Eight spin-½ fermions on Haldane's sphere at 2l = 5 with Gaussian repulsion in the n = 1 level, total spin 0

N = 8 spin-½ fermions share the 6 orbitals of one Landau level on a sphere, a finite shell with l = 5/2. That is the value 2l = (3/4) N − 1 of the singlet ν = 4/3 state. With n_m the number of pairs of angular momentum 2l − m (spin triplets for odd m, singlets otherwise), and Haldane's pseudopotentials V_m as coefficients,
H = 0.396 n₀ + 0.324 n₁ + 0.288 n₂ + 0.251 n₃ + 0.219 n₄ + 0.202 n₅.
These are the rounded values for exp(−r²/2) in the n = 1 Landau level, with r the chord in magnetic lengths ℓ and radius √(3/2). There is no neutralizing background. Bound the lowest energy E with total spin S = 0.

Bounds are rounded outwards (lower ones down, upper ones up), and the certificate's constant down. Gaps come from the printed numbers, and the shares of the excess are rounded to sum to 100%.

The 6 numbers n_m ≥ 0 sum to 28, of which S(S + 1)/2 + 3N(N − 2)/8 = 18 are triplets. Spread evenly over the pair states they give 8.5947, the mean energy of all 105 states with S = S_z = 0. The best S = 0 vector in 29 occupation states (30 ms) gives E ≤ 8.3898. Gaps to the upper bound are given as shares of the 0.2049 gained below that mean.

Minimizing ⟨H⟩ over mean n_m, under conditions that every state obeys, bounds E from below. The rank-k density multipole has the square G_k = 8 + 2 Σ R_k(m) n_m ≥ 0, where the 6j symbol in R_k(m) = 6(−1)^m{5/2 5/2 5−m; 5/2 5/2 k} makes it a polynomial in x = (5 − m)(6 − m)/17.5 − 1: R₁ = x, R₂ = (105 x² + 6 x − 35)/64. The spin density gives G′_k = 24 + 2 (Σ_triplet − 3 Σ_singlet) R_k n_m ≥ 0. The four holes form h_m = n_m − (1/3) w_m ≥ 0 pairs in a channel of w_m states, so n₀ ≥ 11/3, n₁ ≥ 9, n₂ ≥ 7/3 and so on.
With G₁ alone, the minimum 8.2748 has n₀ = 10/7, n₁ = 18 and n₄ = 60/7, where R₁ ≈ 0.714, 0.143, −0.886 and G₁ = 0.
With G₁, …, G₃ alone, the minimum 8.3640 has n₀ ≈ 2.51, n₁ = 283/21, n₂ = 89/27, n₃ = 95/21 and n₄ = 88/21, where R₃ ≈ 0.119, −0.452, 0.376, 0.414, −0.314 and G₁ = G₂ = G₃ = 0.
Each row gives the bound, and the multipole that its minimum violates most (relative to its constant term), both from unrounded n_m.
conditions | E ≥ | gap | worst multipole | time
G_k, k ≤ 1 | 8.2748 | 56% | G₃ = −13 | <1 ms
G_k, k ≤ 2 | 8.2748 | 56% | G₃ = −13 | <1 ms
G_k, k ≤ 3 | 8.3640 | 13% | G′₂ = −2.3 | <1 ms
all G_k, G′_k | 8.3653 | 12% | all ≥ 0 | 1 ms
+ holes | 8.3729 | 8.2% | all ≥ 0 | 1 ms
Onsager's choice, subtracting the potential's own multipole expansion, gives 8.3570 (gap 16%).

A rounded certificate for the full linear program subtracts
0.05153 G₁ + 0.00513 G₃ + 0.00047 G′₂ + 0.0068 h₀ − 0.00098 (triplets − 18)
from H, leaving the constant −0.457267 and pair energies ≥ 0.315359. So E ≥ 28·0.315359 − 0.457267 ≥ 8.3727. The best trial state's excess of 0.0171 over that sits, by unrounded values, in h₀ (54%) and G′₂ (42%), with the other 4% in smaller terms. The unrounded certificate, which isn't printed, proves the stronger 8.3729.

For cubic O, O†O + OO† has no three-body part, so it constrains the n_m too. Its positivity for O = a†a†a† (T1: 10 blocks up to 2×2, 20 ms) leaves the bound as it is. Adding O = a†a†a (T2: 15 blocks up to 6×6, 50 ms) gives 8.3827 (gap 3.5%). In all, 8.3827 ≤ E ≤ 8.3898, with the lower bound from the run with T2, whose own certificate isn't printed.

The mean n_m at each optimum, and the structure factor from all the unrounded n_m (uncertified):
m | x | spread evenly | linear program | + T1, T2 | best trial
0 | 0.71 | 5.24 | 3.67 | 3.67 | 5.02
1 | 0.14 | 10.80 | 11.98 | 11.48 | 9.60
2 | −0.31 | 3.33 | 2.77 | 3.64 | 3.67
3 | −0.66 | 6.00 | 5.01 | 5.24 | 5.10
4 | −0.89 | 1.43 | 3.57 | 2.70 | 1.30
5 | −1.00 | 1.20 | 1.01 | 1.29 | 3.30
G_k/8 for k = 1, …, 5, linear program: 0, 0.51, 0, 0.33, 0.95.
+ T1, T2: 0.00, 0.41, 0.16, 0.53, 0.73.
Best trial: 0.00, 1.03, 0.01, 1.19, 0.01.

The same conditions, spin by spin:
S | E ≥ | E ≤
0 | 8.3827 | 8.3898
1 | 8.3803 | 8.3967
2 | 8.3756 | 8.3757
So the ground state has S = 2.